Anticommuting sets for a compass model in a field on an infinite sawtooth chain

Each site has a spin ½ with Pauli matrices X, Y, Z, and a string is a product of these. H is the sum of h over all shifts of the site numbers by multiples of 2. Enclose the ground-state energy per cell, e₀, for
  (a) h = −Z₁Z₂ − X₁X₃ + Y₂Y₃ − X₁ − X₂ − Z₁ − Z₂
  (b) h = −2Y₁Y₂ − 2Z₁Z₃ − X₂X₃ − X₁ − X₂
  (c) h = −2Y₁Y₂ + X₁X₃ − 2Z₂Z₃ − 2X₁ − X₂ − Z₁ − 2Z₂

Bounds are rounded outwards (lower ones down, upper ones up). Percentages come from the rounded numbers as printed.

(a) Giving each term its own lowest eigenvalue, e₀ ≥ −7. After averaging the state over shifts, a string and its shifts have the same mean. These terms anticommute:
  Z₁Z₂ with X₁X₃, Y₂Y₃, X₁, X₂
  X₁X₃ with Y₂Y₃, Z₁, Z₃Z₄, Z₃
  Y₂Y₃ with X₂, Z₂, Z₃Z₄, X₃X₅, X₃, Z₃
  X₁ with Z₁
  X₂ with Z₂
A sum Σ aP of mutually anticommuting strings squares to Σ a², so it is at least −√(Σ a²). Splitting the terms into such groups,
  −X₁ − Z₁ ≥ −√(1 + 1) = −√2
  −X₂ − Z₂ ≥ −√(1 + 1) = −√2
  −Z₁Z₂ − X₁X₃ + Y₂Y₃ ≥ −√(1 + 1 + 1) = −√3
and e₀ ≥ −2√2 − √3 ≥ −4.5605.

Putting a = ⟨P⟩ gives Σ⟨P⟩² ≤ 1 on any such set. These inequalities can be added with weights, even where the sets overlap. The weighted sets
  1 × {Z₁Z₂, X₁X₃, Y₂Y₃}
  1 × {Y₂Y₃, X₂, Z₂}
  1 × {Y₂Y₃, X₃, Z₃}
add up to ⟨Z₁Z₂⟩² + ⟨X₁X₃⟩² + 3⟨Y₂Y₃⟩² + ⟨X₁⟩² + ⟨X₂⟩² + ⟨Z₁⟩² + ⟨Z₂⟩² ≤ 3. By Cauchy–Schwarz, with each squared coupling divided by its coefficient in that sum,
  ⟨h⟩² ≤ 3·(1 + 1 + 1/3 + 1 + 1 + 1 + 1) = 19,
so e₀ ≥ −√19 ≥ −4.3589.

For an upper bound, take the state (unnormalized, with Z = 1 on ↑), repeated every two sites:
  4|↑↑⟩ + 2|↑↓⟩ + |↓↑⟩ + |↓↓⟩ on sites 2 and 3, with ⟨X₂⟩ = ⟨Z₃⟩ = 6/11, ⟨Z₂⟩ = ⟨X₃⟩ = 9/11, ⟨Y₂Y₃⟩ = −2/11
A term's mean is the product of its parts' means in the blocks. This gives ⟨h⟩ = −(6/11)·(9/11) − (9/11)·(9/11) − 2/11 − 9/11 − 6/11 − 6/11 − 9/11 = −487/121 ≤ −4.0247.

Hence −4.3589 ≤ e₀ ≤ −4.0247, a gap of 8.3% of the trial energy's depth below the spectrum's mean (at 0). A ring of 12 sites gives −4.065 (uncertified).

(b) Term by term, e₀ ≥ −7. These terms anticommute:
  Y₁Y₂ with Z₁Z₃, X₂X₃, X₁, X₂
  Z₁Z₃ with X₂X₃, X₁, Y₃Y₄, X₃
  X₂X₃ with Y₃Y₄, Z₃Z₅
Grouping the terms,
  −2Y₁Y₂ − X₂X₃ − 2Z₁Z₃ ≥ −√(4 + 1 + 4) = −3
  −X₁ − X₂ ≥ −2 (term by term)
and e₀ ≥ −5.

The weighted sets
  2 × {Y₁Y₂, X₂}
  3 × {Y₁Y₂, Z₁Z₃, X₁}
  3 × {Y₁Y₂, Z₁Z₃, X₂X₃}
add up to 8⟨Y₁Y₂⟩² + 6⟨Z₁Z₃⟩² + 3⟨X₂X₃⟩² + 3⟨X₁⟩² + 2⟨X₂⟩² ≤ 8. By Cauchy–Schwarz,
  ⟨h⟩² ≤ 8·(4/8 + 4/6 + 1/3 + 1/3 + 1/2) = 56/3,
so e₀ ≥ −2√42/3 ≥ −4.3205.

For an upper bound, take the state, repeated every two sites:
  6|↑↑⟩ + 7|↑↓⟩ + 3|↓↑⟩ + |↓↓⟩ on sites 1 and 2, with ⟨X₁⟩ = 10/19, ⟨Z₁⟩ = 15/19, ⟨X₂⟩ = 18/19, ⟨Y₁Y₂⟩ = 6/19
This gives ⟨h⟩ = −2·(6/19) − 2·(15/19)·(15/19) − (18/19)·(10/19) − 10/19 − 18/19 = −1390/361 ≤ −3.8504.

Hence −4.3205 ≤ e₀ ≤ −3.8504, a gap of 12% of the trial energy's depth below the spectrum's mean (at 0). A ring of 12 sites gives −3.954.

(c) Term by term, e₀ ≥ −11. These terms anticommute:
  Y₁Y₂ with X₁X₃, Z₂Z₃, X₁, X₂, Z₁, Z₂
  X₁X₃ with Z₂Z₃, Z₁, Y₃Y₄, Z₃
  Z₂Z₃ with X₂, Y₃Y₄, X₃X₅, X₃
  X₁ with Z₁
  X₂ with Z₂
Grouping the terms,
  −Z₁ + X₁X₃ ≥ −√(1 + 1) = −√2
  −X₂ − 2Z₂ ≥ −√(1 + 4) = −√5
  −2X₃ − 2Z₂Z₃ − 2Y₃Y₄ ≥ −√(4 + 4 + 4) = −2√3
and e₀ ≥ −√2 − 2√3 − √5 ≥ −7.1144.

The weighted sets
  2 × {Y₁Y₂, X₁, Z₁}
  3 × {Y₁Y₂, X₂, Z₂}
  2 × {Y₁Y₂, X₁X₃, Z₂Z₃}
  2 × {Z₂Z₃, Y₃Y₄, X₃}
add up to 9⟨Y₁Y₂⟩² + 2⟨X₁X₃⟩² + 4⟨Z₂Z₃⟩² + 4⟨X₁⟩² + 3⟨X₂⟩² + 2⟨Z₁⟩² + 3⟨Z₂⟩² ≤ 9. By Cauchy–Schwarz,
  ⟨h⟩² ≤ 9·(4/9 + 1/2 + 4/4 + 4/4 + 1/3 + 1/2 + 4/3) = 46,
so e₀ ≥ −√46 ≥ −6.7824.

For an upper bound, start from the uniform mixture with Z₂ = Z₂Z₃ = 1, repeated every two sites. With c = cos θ and s = sin θ, U = exp(iθG/2) has U†PU = cP + i·sPG if P anticommutes with G. Apply U, with all its repeats, in turn for
  G = Z₂Y₃, c₁ = 12/13, s₁ = −5/13
  G = Y₁X₂, c₂ = 24/25, s₂ = 7/25
  G = Y₂, c₃ = 24/25, s₃ = −7/25
Only products of the fixed strings have nonzero means in the starting state, so ⟨Y₁Y₂⟩ = s₂ = 7/25, ⟨X₁X₃⟩ = s₁²c₂² = 576/4225, ⟨Z₂Z₃⟩ = c₁c₂²c₃ = 165888/203125, ⟨X₁⟩ = −s₁c₂ = 24/65, ⟨X₂⟩ = −c₂s₃ = 168/625, ⟨Z₁⟩ = c₁c₂ = 288/325, ⟨Z₂⟩ = c₂c₃ = 576/625. This gives ⟨h⟩ = −2·(7/25) + 576/4225 − 2·(165888/203125) − 2·(24/65) − 168/625 − 288/325 − 2·(576/625) ≤ −5.7936.

Hence −6.7824 ≤ e₀ ≤ −5.7936, a gap of 17% of the trial energy's depth below the spectrum's mean (at 0). A ring of 12 sites gives −5.865.